A nuclear rotor with a frozen quasiparticle at spin 25/2: bounds from sums of squares

A rigid core with rotational constants a_k = 4, 12, 3 carries a fixed angular momentum j = (0, 0, 11/2). Its energy is Σ a_k (S_k − j_k)², less the constant 90.75. On the 26 states of S = 25/2, with [S_x, S_y] = iS_z,
H = 4 S_x² + 12 S_y² + 3 S_z² − 33 S_z.
Bound the lowest eigenvalue E.

Bounds are rounded outwards (lower ones down, upper ones up). Gaps and percentages come from the printed numbers, unless stated otherwise.

A coherent state along the unit vector n has ⟨S_x²⟩ = 150 n_x² + 6.25, so ⟨H⟩ = 600 n_x² + 1800 n_y² + 450 n_z² − 412.5 n_z + 118.75. At n = (0, 0, 1), E ≤ 156.3. At the unrounded minimum the curvatures of ⟨H⟩/S are 57.00 and 249.0, so harmonic fluctuations would lower its 156.25 by (√249.0 − √57.00)²/4, to 139.32 (uncertified). With m the projection on the unrounded best n, the states m = 23/2 and 21/2 lie 153 and 296 above m = 25/2, and |⟨25/2|H|21/2⟩| ≈ 69.3. Mixing m ≥ 21/2 gives E ≤ 140.84, m ≥ 17/2 gives E ≤ 138.55, m ≥ 9/2 gives E ≤ 138.17 and m ≥ −7/2 gives E ≤ 138.16.

Berezin–Lieb. H is an integral over coherent-state projectors, which resolve the identity, of a function found by S_x → 13.5 n_x and S_x² → 13.5·14 n_x² − 6.75. So E is at least that function's minimum on the sphere. The function is 756 n_x² + 2268 n_y² + 567 n_z² − 445.5 n_z − 128.25. Adding −340.2 (n² − 1) and completing squares, E ≥ −128.25 + 340.2 − 222.75²/226.8 ≥ −6.9.

Real squares. Adding −1.7 times the Casimir S_x² + S_y² + S_z² = 168.75 gives H − 286.875 = 2.3 S_x² + 10.3 S_y² + 1.3 S_z² − 33 S_z. Completing each square, E ≥ 286.875 − 16.5²/1.3 ≥ 77.4. Equality would need the sharp values S_x = 0, S_y = 0 and S_z ≈ 12.7, against ΔS_x ΔS_y ≥ |⟨S_z⟩|/2 ≈ 6.35.

Complex squares are positive too, and bring in the commutators:
A = 2.15 S_x + 4.67 iS_y, A†A = 4.6225 S_x² + 21.8089 S_y² − 10.0405 S_z,
B = 1.15 S_z − 14.165, B†B = 1.3225 S_z² − 32.5795 S_z + 200.647225.
With −1.85 times the Casimir,
H − 312.1875 = 2.15 S_x² + 10.15 S_y² + 1.15 S_z² − 33 S_z = A†A/2.15 + B†B/1.15 + r S_y² − 14.165²/1.15,
where r = 10.15 − 4.67²/2.15 ≈ 0.0063 > 0. So E ≥ 312.1875 − 14.165²/1.15 ≥ 137.71.

Diagonalization gives E ≤ 138.1576, which is about 18.1 below the best coherent state's 156.25. Gaps are shares of that 18.1. The ground state's unrounded moments give ⟨A†A/2.15⟩ ≈ 0.016, ⟨B†B/1.15⟩ ≈ 0.41 and ⟨r S_y²⟩ ≈ 0.018. The harmonic estimate is too high by 6.4%. The best sums of squares of polynomials of degree d in the spin give these bounds, beside the (uncertified) moments of their dual solutions. Each row has its own certificate, which isn't printed, so d = 1 can beat the rounded squares above.
d | operators | E ≥ | gap | ⟨S_x²⟩ | ⟨S_y²⟩ | ⟨S_z²⟩ | ⟨S_z⟩ | time
1 | 4 | 137.7307 | 2.4% | 13.42 | 2.84 | 152.49 | 12.35 | 30 ms
2 | 9 | 138.1573 | 0.0017% | 13.12 | 2.90 | 152.73 | 12.34 | 80 ms
exact | – | 138.1575 | – | 13.12 | 2.90 | 152.73 | 12.34 | –

For other spins, with the linear terms multiplied by S/12.5, the energy, that scale and each method's gap are below. The row S = 25/2 uses the figures above, and the others unrounded ones.
S | E ≤ | scale | Berezin–Lieb | real squares | d = 1 | d = 2
3 | 22.7 | 4.58 | 837% | 308% | 8.2% | 0.30%
6 | 52.2 | 8.83 | 815% | 326% | 4.6% | 0.017%
25/2 | 138.2 | 18.1 | 801% | 336% | 2.4% | 0.0017%
25 | 389.1 | 35.9 | 794% | 339% | 1.2% | ≤0.01%
50 | 1228.5 | 71.6 | 791% | 341% | 0.61% | ≤0.01%